A wire network of nine cells at flux 1/5 per square

· · 1 2 2
· 3 2 2 2
4 4 5 · ·
6 7 8 9 ·

Equal digits mark the unit squares of one cell, and thin wires follow the cells' outlines. With f = 1/5 flux quanta per square, bound the lowest eigenvalue λ of (−i d/ds − a)², where a is the vector potential along a wire and junctions are Kirchhoff. In a superconductor, λ sets the Little–Parks shift of Tc.

Bounds are rounded outwards (lower ones down, upper ones up). Percentages come from the printed bounds.

From the picture's lower left corner, the junctions are at A(3, 4), B(2, 3), C(1, 2), D(2, 2), E(3, 2), F(0, 1), G(1, 1), H(2, 1), I(3, 1), J(1, 0), K(2, 0), L(3, 0). A ring of length P whose flux is δ from an integer costs at least (2πδ/P)². Share out each wire's kinetic energy among rings:

cells enclosed | wires | P | flux | level | share | share×level ≥
1 | AB AB′ | 4 | 1/5 | π²/100 | 1/4 | 0.0246
3 | BC BD CD | 4 | 1/5 | π²/100 | 1/4 | 0.0246
4 | CD CF DH FG GH | 6 | 2/5 | 4π²/225 | 1/4 | 0.0438
5 | DE DH EI HI | 4 | 1/5 | π²/100 | 1/4 | 0.0246
6 | FG FJ GJ | 4 | 1/5 | π²/100 | 1/2 | 0.0493
9 | IL IL′ | 4 | 1/5 | π²/100 | 1/4 | 0.0246
6, 7 | FG FJ GH HK JK | 6 | 2/5 | 4π²/225 | 1/4 | 0.0438
8, 9 | HI HK IL′ KL | 6 | 2/5 | 4π²/225 | 1/4 | 0.0438
1, 2, 3 | AB′ AE BC CD DE | 12 | 7/5 | π²/225 | 1/2 | 0.0219
2, 5, 8 | AB AE BD DH EI HK IL KL | 14 | 7/5 | 4π²/1225 | 1/2 | 0.0161

No wire's shares may exceed 1 in all, and each wire collects share×level from every ring through it. The phase θ is for later.

wire | cells beside it | ℓ | θ = 2πf∫x dy | share used | cost per probability
AB | 1, 2 | 2 | −6π/5 | 3/4 | 0.0246 + 0.0161 = 0.0407
AB′ | 1 | 2 | −4π/5 | 3/4 | 0.0246 + 0.0219 = 0.0465
AE | 2 | 6 | −4π | 1 | 0.0219 + 0.0161 = 0.0380
BC | 3 | 2 | −2π/5 | 3/4 | 0.0246 + 0.0219 = 0.0465
BD | 2, 3 | 1 | −4π/5 | 3/4 | 0.0246 + 0.0161 = 0.0407
CD | 3, 4 | 1 | 0 | 1 | 0.0246 + 0.0438 + 0.0219 = 0.0903
CF | 4 | 2 | 0 | 1/4 | 0.0438
DE | 2, 5 | 1 | 0 | 3/4 | 0.0246 + 0.0219 = 0.0465
DH | 4, 5 | 1 | −4π/5 | 1 | 0.0438 + 0.0246 + 0.0161 = 0.0845
EI | 5 | 1 | −6π/5 | 3/4 | 0.0246 + 0.0161 = 0.0407
FG | 4, 6 | 1 | 0 | 1 | 0.0438 + 0.0493 + 0.0438 = 0.1369
FJ | 6 | 2 | 0 | 3/4 | 0.0493 + 0.0438 = 0.0931
GH | 4, 7 | 1 | 0 | 1/2 | 0.0438 + 0.0438 = 0.0876
GJ | 6, 7 | 1 | −2π/5 | 1/2 | 0.0493
HI | 5, 8 | 1 | 0 | 1/2 | 0.0246 + 0.0438 = 0.0684
HK | 7, 8 | 1 | −4π/5 | 1 | 0.0438 + 0.0438 + 0.0161 = 0.1037
IL | 8, 9 | 1 | −6π/5 | 3/4 | 0.0246 + 0.0161 = 0.0407
IL′ | 9 | 3 | −8π/5 | 1/2 | 0.0246 + 0.0438 = 0.0684
JK | 7 | 1 | 0 | 1/4 | 0.0438
KL | 8 | 1 | 0 | 3/4 | 0.0438 + 0.0161 = 0.0599

The cheapest wire bounds the whole, so λ ≥ 0.0380, set by AE. From above, London's trial state has constant modulus. If its phase winds (0, 1, 0, 1, 0, 0, 0, 0, 0) times around the cells, its loop currents 2πj obey Kirchhoff's equations, with lengths as resistances and winding − flux as the source:

4j₁ − 2j₂ = −1/5
−2j₁ + 10j₂ − j₃ − j₅ = 1 − 1
−j₂ + 4j₃ − j₄ = −1/5
−j₃ + 6j₄ − j₅ − j₆ − j₇ = 1 − 2/5
−j₂ − j₄ + 4j₅ − j₈ = −1/5
−j₄ + 4j₆ − j₇ = −1/5
−j₄ − j₆ + 4j₇ − j₈ = −1/5
−j₅ − j₇ + 4j₈ − j₉ = −1/5
−j₈ + 4j₉ = −1/5

Thus j ≈ (−0.0615, −0.0230, −0.0405, 0.0609, −0.0666, −0.0533, −0.0741, −0.1042, −0.0760), and Σj×(right side) ≈ 0.1318. Times 4π², over the total length 32, this gives λ ≤ 0.1627. The windings (0, 2, 0, 1, 0, 0, 0, 0, 0) give the next-lowest value, 0.2524.

Solving on each wire gives an exact count. The levels below k² number Σ⌊kℓ/π⌋ plus the negative pivots of the Hermitian matrix with diagonal Σ cot kℓ and off-diagonals −Σexp(iθ)/sin kℓ.

Here every kℓ is below π, so only the pivots count.

k | pivots, A to L | count
0.315 | 2.41, 4.06, 5.10, 6.78, 2.44, 4.72, 7.00, 8.01, 3.03, 4.54, 3.73, 0.026 | 0
0.3151 | 2.41, 4.05, 5.10, 6.78, 2.44, 4.71, 6.99, 8.00, 3.01, 4.54, 3.70, −0.039 | 1

The count gives 0.099225 ≤ λ ≤ 0.099289. The rings reach 38% of that upper bound, and London's exceeds it by 64%.

The three methods at this and other fields:

flux f | rings' bound, best shares | λ | London's bound | windings
1/16 | 0.0243 | 0.0465 to 0.0466 | 0.0501 | (0, 0, 0, 0, 0, 0, 0, 0, 0)
1/8 | 0.0352 | 0.0795 to 0.0796 | 0.107 | (0, 1, 0, 0, 0, 0, 0, 0, 0)
3/16 | 0.0460 | 0.0903 to 0.0904 | 0.151 | (0, 1, 0, 1, 0, 0, 0, 0, 0)
1/5 | 0.0402 | 0.099225 to 0.099289 | 0.163 | (0, 1, 0, 1, 0, 0, 0, 0, 0)
1/4 | 0.0805 | 0.138 to 0.139 | 0.247 | (0, 2, 0, 1, 0, 0, 0, 0, 0)
3/8 | 0.0377 | 0.143 to 0.144 | 0.340 | (0, 2, 0, 1, 0, 0, 0, 1, 0)
1/2 | 0.0913 | 0.153 to 0.154 | 0.449 | (0, 3, 0, 1, 1, 0, 1, 0, 1)